The total spin of the ground state of a Heisenberg magnet on a triangular prism

Site i has spin sᵢ and spin vector Sᵢ (ħ = 1). How large can the total spin of a ground state be, and how much does a larger spin cost?
  (a) H = S₁·S₂ + S₁·S₃ + S₁·S₄ + S₂·S₃ + S₂·S₅ + S₃·S₆ + S₄·S₅ + S₄·S₆ + S₅·S₆, with all spins 1
  (b) H = S₁·S₂ + S₁·S₃ + S₁·S₄ + S₂·S₃ + S₂·S₅ + S₃·S₆ + S₄·S₅ + S₄·S₆ + S₅·S₆, with all spins 1/2
  (c) H = 2S₁·S₂ + 2S₁·S₃ − S₁·S₄ + 2S₂·S₃ − S₂·S₅ − S₃·S₆ + 2S₄·S₅ + 2S₄·S₆ + 2S₅·S₆, with all spins 1

Bounds are rounded outwards (lower ones down, upper ones up). Percentages come from the rounded numbers as printed.

(a) First take the state with
  S₂ + S₄ (spin 2) and S₁ + S₅ (spin 2) coupled to spin 0, with scalar product −6
  the singlet S₃·S₆ = −2
In a group of sites at its largest spin p, Sᵢ acts as sᵢ/p times the group's spin, and an inner bond gives sᵢsⱼ. A bond between separate factors of the state gives ⟨Sᵢᶻ⟩⟨Sⱼᶻ⟩. This gives ⟨H⟩ = −3/2 − 3/2 − 3/2 − 2 − 3/2 = −8.

Over all pairs of a group with total spin S, Σ Sᵢ·Sⱼ = [S(S+1) − Σ sᵢ(sᵢ+1)]/2. Two groups of sites whose spins add up to p and q have, at total spin S, a scalar product of at least [S(S+1) − p(p+1) − q(q+1)]/2. When a block's field μ equals one of its allowed values of S, S(S+1)/2 − μS is least there. A multiplet of spin 3 or more has a member with Σᵢ Sᵢᶻ ≥ 3. On it, write H as the sum of the left sides in
  S₁·S₄ − (S₁ + S₄)ᶻ ≥ (2 − 2·2)/2 − 1 = −2
  S₂·S₅ − (S₂ + S₅)ᶻ ≥ −2
  S₃·S₆ − (S₃ + S₆)ᶻ ≥ −2
  S₁·S₂ + S₁·S₃ + S₂·S₃ − 2(S₁ + S₂ + S₃)ᶻ ≥ (6 − 3·2)/2 − 4 = −4
  S₄·S₅ + S₄·S₆ + S₅·S₆ − 2(S₄ + S₅ + S₆)ᶻ ≥ −4
  3Σᵢ Sᵢᶻ ≥ 9
The shared terms add up: −1 − 1·2 + 3 = 0 for S₁ᶻ, S₄ᶻ, S₂ᶻ, S₅ᶻ, S₃ᶻ, S₆ᶻ. So its energy is at least −5.

Every ground state therefore has spin at most 2, and reaching spin 3 costs at least −5 + 8 = 3. Numerically (uncertified) the two energies are −9.085 and −3.687, so that is 56% of the true cost.

(b) First take 3a + 4b + 3c + 3d, where a = (1,2)(3,6)(4,5), b = (1,4)(2,5)(3,6), c = (1,3)(2,5)(4,6), d = (1,4)(2,3)(5,6) are products of singlets (↑↓ − ↓↑)/√2. Between two of them, Sᵢ·Sⱼ is −3/4 or 3/4 times the overlap if their bonds link i to j in an odd or even number of steps, and otherwise 0. So
  ⟨a|H|a⟩ = (3/4)(−1 − 1 − 1) = −9/4
  ⟨a|b⟩ = 1/2, ⟨a|H|b⟩ = (3/8)(−1 − 1 − 1 − 1 − 1) = −15/8
  ⟨a|c⟩ = 1/4, ⟨a|H|c⟩ = (3/16)(−1 − 1 − 1 + 1 − 1 − 1 − 1 − 1 + 1) = −15/16
  ⟨a|d⟩ = 1/4, ⟨a|H|d⟩ = (3/16)(−1 + 1 − 1 − 1 − 1 − 1 − 1 + 1 − 1) = −15/16
  ⟨b|H|b⟩ = (3/4)(−1 − 1 − 1) = −9/4
  ⟨b|c⟩ = 1/2, ⟨b|H|c⟩ = (3/8)(−1 − 1 − 1 − 1 − 1) = −15/8
  ⟨b|d⟩ = 1/2, ⟨b|H|d⟩ = (3/8)(−1 − 1 − 1 − 1 − 1) = −15/8
  ⟨c|H|c⟩ = (3/4)(−1 − 1 − 1) = −9/4
  ⟨c|d⟩ = 1/4, ⟨c|H|d⟩ = (3/16)(1 − 1 − 1 − 1 − 1 − 1 + 1 − 1 − 1) = −15/16
  ⟨d|H|d⟩ = (3/4)(−1 − 1 − 1) = −9/4
and ⟨H⟩ = [9·(−9/4) + 24·(−15/8) + 18·(−15/16) + 18·(−15/16) + 16·(−9/4) + 24·(−15/8) + 24·(−15/8) + 9·(−9/4) + 18·(−15/16) + 9·(−9/4)]/[9 + 24·(1/2) + 18·(1/4) + 18·(1/4) + 16 + 24·(1/2) + 24·(1/2) + 9 + 18·(1/4) + 9] = −2259/740 ≤ −3.0527.

A multiplet of spin 1 or more has a member with Σᵢ Sᵢᶻ ≥ 1. On it, write H as the sum of the left sides in
  (1/2)[(S₁ + S₅)·(S₂ + S₄) − (S₁ + S₂ + S₄ + S₅)ᶻ] ≥ (1/2)[(2 − 2·2)/2 − 1] = −1
  (1/2)[(S₁ + S₆)·(S₃ + S₄) − (S₁ + S₃ + S₄ + S₆)ᶻ] ≥ −1
  (1/2)[(S₂ + S₆)·(S₃ + S₅) − (S₂ + S₃ + S₅ + S₆)ᶻ] ≥ −1
  (1/2)[S₁·S₂ + S₁·S₃ + S₂·S₃] ≥ (1/2)(3/4 − 3·(3/4))/2 = −3/8
  (1/2)[S₄·S₅ + S₄·S₆ + S₅·S₆] ≥ −3/8
  Σᵢ Sᵢᶻ ≥ 1
Here 1/2 + 1/2 = 1 for S₁·S₂, S₁·S₄, S₂·S₅, S₄·S₅, S₁·S₃, S₃·S₆, S₄·S₆, S₂·S₃, S₅·S₆; −1/2 − 1/2 + 1 = 0 for S₁ᶻ, S₅ᶻ, S₂ᶻ, S₄ᶻ, S₆ᶻ, S₃ᶻ. So its energy is at least −11/4 = −2.75.

Every ground state therefore has spin 0, and reaching spin 1 costs at least −11/4 + 2259/740 = 56/185 ≥ 0.3027. Numerically the two energies are −3.053 and −2.031, so that is 30% of the true cost.

(c) First take the state with
  S₃ and S₁ + S₂ (spin 2) coupled to spin 1 up, with scalar product −3 and ⟨S₁ᶻ⟩ = ⟨S₂ᶻ⟩ = 3/4, ⟨S₃ᶻ⟩ = −1/2
  S₄ + S₅ (spin 2) and S₆ coupled to spin 1 up, with scalar product −3 and ⟨S₄ᶻ⟩ = ⟨S₅ᶻ⟩ = 3/4, ⟨S₆ᶻ⟩ = −1/2
The moments follow from a rule: if spins p and q are coupled to total spin S with Sᶻ = S, the first has the mean z component [S(S+1) + p(p+1) − q(q+1)]/(2S + 2). This gives ⟨H⟩ = 2 + 2·(−3/2) − (3/4)·(3/4) + 2·(−3/2) − (3/4)·(3/4) − (−1/2)·(−1/2) + 2 + 2·(−3/2) + 2·(−3/2) = −75/8 = −9.375.

A multiplet of spin 3 or more has a member with Σᵢ Sᵢᶻ ≥ 3. On it, write H as the sum of the left sides in
  −S₁·S₄ ≥ −1
  −S₂·S₅ ≥ −1
  −S₃·S₆ ≥ −1
  2[S₁·S₂ + S₁·S₃ + S₂·S₃ − 2(S₁ + S₂ + S₃)ᶻ] ≥ 2[(6 − 3·2)/2 − 4] = −8
  2[S₄·S₅ + S₄·S₆ + S₅·S₆ − 2(S₄ + S₅ + S₆)ᶻ] ≥ −8
  4Σᵢ Sᵢᶻ ≥ 12
Here −2·2 + 4 = 0 for S₁ᶻ, S₂ᶻ, S₃ᶻ, S₄ᶻ, S₅ᶻ, S₆ᶻ. So its energy is at least −7.

Every ground state therefore has spin at most 2, and reaching spin 3 costs at least −7 + 75/8 = 19/8 = 2.375. Numerically the two energies are −13.211 and −6.647, so that is 36% of the true cost.